Bottom of the lowest band, from local energies, in a one-dimensional lattice with a centre of inversion

A particle in the infinite continuum has H = −∇² + V, where

V = 6 C₁ − 5 C₂ − 2.5 C₃
C₁ = cos 2x
C₂ = cos 3x
C₃ = cos 4x

Here x is the position times the lattice's wave number b, and energies are in units of ħ²b²/2m. Bound the least energy E₀, which is measured from V's mean.

Bounds are rounded outwards (lower ones down, upper ones up). Percentages come from the printed numbers.

Term by term V ≥ −(6×1 + 5×1 + 2.5×1) = −13.5, and subdividing the cell proves V ≥ v = −10.1. To improve on E₀ ≥ −10.1, write H = (∇ + ∇S)†·(∇ + ∇S) + ε, with S real and periodic. Here ε = V + ∇²S − |∇S|² is the local energy of exp(−S). The first term is nonnegative and annihilates exp(−S), so min ε ≤ E₀ ≤ max ε (Barta).

Build S from C₁, C₂ and C₃. Each symmetrized wave C below has −∇²C = tC, so its coefficient in ∇Cᵢ·∇Cⱼ is that in CᵢCⱼ times (tᵢ + tⱼ − t)/2.

wave | t | size at most
C₁ | 4 | 1
C₂ | 9 | 1
C₃ | 16 | 1
C₄ = cos x | 1 | 1
C₅ = cos 5x | 25 | 1
C₆ = cos 6x | 36 | 1
C₇ = cos 7x | 49 | 1
C₈ = cos 8x | 64 | 1

C₁² = 1/2 + (1/2) C₃, so |∇C₁|² = 2 − 2 C₃
C₁C₂ = (1/2) C₄ + (1/2) C₅, so ∇C₁·∇C₂ = 3 C₄ − 3 C₅
C₁C₃ = (1/2) C₁ + (1/2) C₆, so ∇C₁·∇C₃ = 4 C₁ − 4 C₆
C₂² = 1/2 + (1/2) C₆, so |∇C₂|² = 9/2 − (9/2) C₆
C₂C₃ = (1/2) C₄ + (1/2) C₇, so ∇C₂·∇C₃ = 6 C₄ − 6 C₇
C₃² = 1/2 + (1/2) C₈, so |∇C₃|² = 8 − 8 C₈

For S = s₁C₁ + s₂C₂ + s₃C₃, ε has mean −2 s₁² − 4.5 s₂² − 8 s₃², and its terms include C₁ times 6 − 4 s₁ − 8 s₁s₃, C₂ times −5 − 9 s₂ and C₃ times −2.5 − 16 s₃ + 2 s₁².

The coefficients 1.5, −5/9 and −0.15625 would make ∇²S cancel V. Tuned for a term-by-term estimate, S = 1.1 C₁ gives
ε = −2.42 + 1.6 C₁ − 5 C₂ − 0.08 C₃.
The waves add up to at most 6.680 in size, so E₀ ≥ −9.10.

Tuned for the true minimum, S = 0.81 C₁ − 0.29 C₂ − 0.043 C₃ gives
ε = −1.705442 + 3.03864 C₁ − 2.39 C₂ − 0.4998 C₃ + 1.25976 C₄ − 1.4094 C₅ + 0.09981 C₆ + 0.14964 C₇ + 0.014792 C₈.
At x = π/2, ε ≈ −5.33, and subdivision proves −5.34 ≤ ε ≤ 3.4 everywhere.

Since min ε is concave in S, it can be maximized numerically, and then proved by subdivision. The listed waves join S in order of their terms' sizes in the last ε above. The shortfall is measured from the upper end of −4.66243 ≤ E₀ ≤ −4.66242, which Ritz's method and a Schur complement give in 56 fully symmetric functions (the ground state is positive, so it has that symmetry).

waves in S | rounded coefficients of C₁, C₂, C₃ | E₀ ≥ | relative shortfall | time
C₁, C₂ and C₃ | 0.81, −0.29, −0.043 | −5.329 | 14% | 16 ms
+ C₄, C₅ | 1.3, −0.20, −0.002 | −4.744 | 1.7% | 26 ms
+ C₆, C₇, C₈ | 1.3, −0.22, 0.02 | −4.691 | 0.61% | 23 ms
+ 8 more from the previous row's ε | 1.4, −0.25, 0.05 | −4.6642 | 0.038% | 88 ms

Add one wave to C₁, C₂ and C₃ and optimize again. C₄ with a rounded coefficient of 0.64 gives E₀ ≥ −4.993 (removing 50% of the shortfall), C₅ with −0.053 gives −4.878 (68%), C₆ with 0.024 gives −5.100 (34%), C₇ with 0.013 gives −5.042 (43%) and C₈ with −0.0053 gives −5.121 (31%).

Second-order perturbation theory gives −6²×(1/2)/4 − 5²×(1/2)/9 − 2.5²×(1/2)/16 ≈ −6.084, which is provably too low, by about 30% of |E₀|.